Magnetization steps of spins 1/2 on a triangle between two hexagons

All 15 sites have spin s = 1/2. H = Σ J Sᵢ·Sⱼ over 24 bonds:
J = 2 on 1–2, 1–3, 1–5, 3–4, 3–5, 5–6, 7–8, 7–9, 7–11, 9–10, 9–11, 11–12
J = 1 on 1–6, 2–3, 2–13, 4–5, 4–14, 6–15, 7–12, 8–9, 8–13, 10–11, 10–14, 12–15
Bound the lowest energy E(S) of each total spin. With M the total Sᶻ, which M are provably the ground state's in H − hM?

Bounds on E(S) are rounded outwards (lower ones down, upper ones up), and the largest ε is rounded up. Gaps, steps and percentages come from the printed numbers.

The polarized state has E(15/2) = 12×0.5 + 12×0.25 = 9. A magnon Σ uᵢS⁻ᵢ lowers this by ε if εuᵢ = Σⱼ J sⱼ(uᵢ − uⱼ). Here Σⱼ J sⱼ is 3.5 on {1,3,5,7,9,11}, 2 on {2,4,6,8,10,12} and 1 on {13,14,15}, which leads to ε(ε² − (7/2)ε + 3/4)(ε² − (9/2)ε + 15/4)(ε² − (13/2)ε + 33/4)²(ε³ − (15/2)ε² + (57/4)ε − 6)² = 0. The largest ε is the top root of ε³ − (15/2)ε² + (57/4)ε − 6, just under 4.783 (2-fold). Magnons are bosons whose hard cores and SᶻSᶻ repulsion (J > 0) only raise the energy, so E(15/2 − k) ≥ 9 − 4.783k, and ε is the saturation field.

For S = 11/2, split H − 4M into solvable pieces, whose minima add up to a lower bound. S(A) sums the spins on the sites A, and a ⊗ b → c gives the sizes of two spins and of their sum. M′ is a piece's own M:
  S₁·S₂ − M′ is least at 1/2 ⊗ 1/2 → 0: −0.75 − 1×0 = −0.75; likewise S₃·S₄, S₅·S₆, S₇·S₈, S₉·S₁₀ and S₁₁·S₁₂
  S₂·S₁₃ − M′ is least at 1/2 ⊗ 1/2 → 0: −0.75 − 1×0 = −0.75; likewise S₄·S₁₄, S₆·S₁₅, S₈·S₁₃, S₁₀·S₁₄ and S₁₂·S₁₅
  0.5 S(1,2,3)² − 1.5M′ is least at spin 1/2: 0.5×0.75 − 1.5×(1/2) = −0.375; likewise S(1,5,6)², S(3,4,5)², S(7,8,9)², S(7,11,12)² and S(9,10,11)²
  0.5 S(1,3,5)² is least at spin 1/2: 0.5×0.75 = 0.375; likewise S(7,9,11)²
Bonds in several pieces get their full J: 2×1 = 2 on 1–2, 1–3 (and bonds equivalent by symmetry). The pieces' fields total 2×1.5 + 1 = 4 on 1, 3, 5, 7, 9, 11; 1.5 + 2×1 = 3.5 on 2, 4, 6, 8, 10, 12; 2×1 = 2 on 13, 14, 15. The field missing on single spins costs at most 6×0.5×(1/2) + 3×2×(1/2) = 4.5. Subtract the squares' s(s+1) terms, 9. The sum is −6×0.75 − 6×0.75 − 6×0.375 + 2×0.375 − 4.5 − 9 = −24, so at M = S, E(S) ≥ −24 + 4S.

A moment bound minimizes ⟨H⟩ requiring only ⟨O†O⟩ ≥ 0 for spin polynomials O of a given degree (at degree 3, scalars and vectors on connected sites), and that S² acts as S(S+1) in the moments used. From degree 2 it also uses two facts about a sector's lowest state: ⟨[H, Sᵢ·Sⱼ×Sₖ]⟩ = 0, and ⟨[O, [H, O]]⟩ ≥ 0 for O = Σ c Sᵢ·Sⱼ. At S = 11/2 the sizes are 19 (<0.1 s), 712 (3 s) and 1902 (10 s) moments. Certified bounds on E(S), with the pieces retuned for each S:
S | multiplets | magnons ≥ | pieces ≥ | degree 1 ≥ | degree 2 ≥ | degree 3 ≥ | trial ≤
13/2 | 14 | 4.217 | 3.500 | −6.235 | 3.955 | 4.215 | 4.218
11/2 | 90 | −0.566 | −2.000 | −9.157 | −0.581 | −0.555 | −0.553
9/2 | 350 | −5.349 | −5.750 | −11.560 | −3.930 | −3.580 | −3.453
7/2 | 910 | −10.132 | −9.000 | −13.488 | −6.617 | −6.327 | −6.201
5/2 | 1638 | −14.915 | −11.000 | −14.967 | −8.719 | −8.484 | −8.277
3/2 | 2002 | −19.698 | −12.000 | −16.014 | −10.172 | −10.074 | −10.040
1/2 | 1430 | −24.481 | −12.000 | −16.639 | −10.646 | −10.549 | −10.512

Relative to the spectrum's width, about 9 + 10.512 = 19.512, the worst gaps to the trial energies are 72% for magnons (at S = 1/2), 14% for pieces (at S = 7/2), 54% for degree 1 (at S = 13/2), 2.4% for degree 2 (at S = 9/2) and 1.1% for degree 3 (at S = 5/2).

M = S is lowest wherever its trial energy − hS is below the lower bound − hS′ of every other spin S′. That proves these steps below saturation:
  M = 1/2 between h = 0 and −10.074 + 10.512 = 0.438
  M = 3/2 between h = −10.04 + 10.549 = 0.509 and −8.484 + 10.04 = 1.556
  M = 5/2 between h = −8.277 + 10.074 = 1.797 and −6.327 + 8.277 = 1.95
  M = 7/2 between h = −6.201 + 8.484 = 2.283 and −3.58 + 6.201 = 2.621
  M = 9/2 between h = −3.453 + 6.327 = 2.874 and −0.555 + 3.453 = 2.898
  M = 11/2 between h = −0.553 + 3.58 = 3.027 and 4.217 + 0.553 = 4.77
  M = 13/2 between h = 4.218 + 0.555 = 4.773 and 9 − 4.218 = 4.782
The widest of these, at 11/15 of the full M, spans 36% of the saturation field.